Cutting tetradecaheptaene into fragments: lower bounds in the extended Hubbard model

The molecule is C₁₄H₁₆, with the SMILES C=CC=CC=CC=CC=CC=CC=C. Its 14 carbons, numbered in that order, have one π orbital each, and the 13 bonds are 1–2–…–14. The Hamiltonian is H = −t Σ hᵢⱼ + U Σ nᵢ↑nᵢ↓ + V Σ (nᵢ − 1)(nⱼ − 1), where hᵢⱼ = Σσ (c†ᵢσ cⱼσ + h.c.) hops along a bond. Here t = 1, U = 12 and V = 1.5 on the bonds, so energies are in units of t.

We bound E₀, the lowest energy of this finite lattice model with 14 π electrons, using interacting pieces of at most four atoms.

Bounds are rounded outwards (lower ones down, upper ones up). Gaps and percentages come from the printed numbers.

From above, the best determinant found, which breaks spin symmetry with |n↑ − n↓| up to 0.98, gives −2.452 and a matrix-product state of bond dimension 200 gives E₀ ≤ −3.405, with a hopping energy of −6.57. For a lower bound, put xᵢ = nᵢ − 1 and qᵢ = xᵢ²/2. Since Σxᵢ = 0, the on-site terms equal 12Σqᵢ. If H is cut into pieces, E₀ is at least the sum of their lowest eigenvalues, each taken over all electron numbers N and spins S (Anderson's bound).

Start with the stars (an atom and its neighbours). A piece that lies inside a larger one is dropped. Each term is shared equally among those of the 12 pieces that contain it. Like pieces share a row.

piece | how many | N, S | energy ≥
−h₁₂ − (1/2)h₂₃ + 12q₁ + 6q₂ + 4q₃ + (3/2)x₁x₂ + (3/4)x₂x₃ | 2 | 3, 1/2 | −0.574932
−(1/2)(h₂₃ + h₃₄) + 6q₂ + 4(q₃ + q₄) + (3/4)(x₂x₃ + x₃x₄) | 2 | 3, 1/2 | −0.379926
−(1/2)(h₃₄ + h₄₅) + 4(q₃ + q₄ + q₅) + (3/4)(x₃x₄ + x₄x₅) | 8 | 3, 1/2 | −0.421532

So E₀ ≥ −2×0.574932 − 2×0.379926 − 8×0.421532 = −5.281972. The pieces' ground states disagree: ⟨h₂₃⟩ is 0.38 in {1, 2, 3} but 0.55 in {2, 3, 4} (the symmetry-averaged trial state has 0.38), and ⟨q₃⟩ is 0.011 in {1, 2, 3} but 0.045 in {2, 3, 4} (the trial state has 0.022). Moving a little of a term to the piece where it contributes the higher energy raises the sum.

The next table tunes the shares, then adds a free-electron piece that spans the whole graph (its minimum is −Σ|one-electron levels|), and then lets overlapping pieces trade terms Sᵢ·Sⱼ, xᵢxⱼ and longer hops that cancel in the sum.

pieces | how many | atoms in each | equal | tuned | free piece | trades | gap/hopping energy | seconds
bonds | 13 | 2 | −9.365 | −9.176 | −9.176 | −9.176 | 88% | 0.5
stars | 12 | 3 | −5.282 | −3.987 | −3.987 | −3.971 | 8.6% | 1
connected sets of four | 11 | 4 | −4.993 | −3.689 | −3.689 | −3.678 | 4.2% | 2.2

For the connected sets of four, the three steps remove 82%, 0% and 1% of the equal shares' gap.

Here is a whole certificate on the connected sets of four, with the shares from the column “tuned” rounded. Copies are images under the twofold symmetry of H. A piece's slack is its mean in the symmetry-averaged trial state less its bound.

piece | copies | N, S | energy ≥ | slack
−(h₁₂ + h₂₃) − 0.24h₃₄ + 12q₁ + 11.84q₂ + 6.88q₃ − 0.11q₄ + 1.5x₁x₂ − 0.78x₂x₃ + 0.89x₃x₄ | 2 | 3, 1/2 or 5, 1/2 | −0.638 | 0.023
−0.45h₃₄ − 0.38h₄₅ + 0.16q₂ + 4.71q₃ + 5.66q₄ + 0.07q₅ + 2.28x₂x₃ + 0.58x₃x₄ − 1.1x₄x₅ | 2 | 2, 0 or 6, 0 | −0.238 | 0.024
−0.31h₃₄ − 0.47h₄₅ − 0.21h₅₆ + 0.41q₃ + 6.23q₄ + 5.84q₅ − 0.08q₆ + 0.03x₃x₄ + 1.23x₄x₅ + 0.64x₅x₆ | 2 | 3, 1/2 or 5, 1/2 | −0.283 | 0.030
−0.15h₄₅ − 0.51h₅₆ − 0.3h₆₇ + 0.22q₄ + 5.86q₅ + 5.92q₆ + 0.07q₇ + 1.37x₄x₅ + 0.65x₅x₆ − 0.2x₆x₇ | 2 | 4, 0 | −0.272 | 0.029
−0.28h₅₆ − 0.47h₆₇ − 0.24h₇₈ + 0.23q₅ + 6.01q₆ + 5.89q₇ + 0.08q₈ + 0.21x₅x₆ + 1.12x₆x₇ + 0.44x₇x₈ | 2 | 4, 0 | −0.283 | 0.030
−0.23(h₆₇ + h₈₉) − 0.52h₇₈ + 0.15(q₆ + q₉) + 5.96(q₇ + q₈) + 0.58(x₆x₇ + x₈x₉) + 0.62x₇x₈ | 1 | 4, 0 | −0.278 | 0.030

So E₀ ≥ −2×0.638 − 2×0.238 − 2×0.283 − 2×0.272 − 2×0.283 − 0.278 = −3.706. The slacks of all copies add up to 0.302, which is this certificate's gap up to rounding, and 20% of that lies in the piece on {3, 4, 5, 6} and its image. The best entry in the table of all the cuts gives −3.678 ≤ E₀ ≤ −3.405.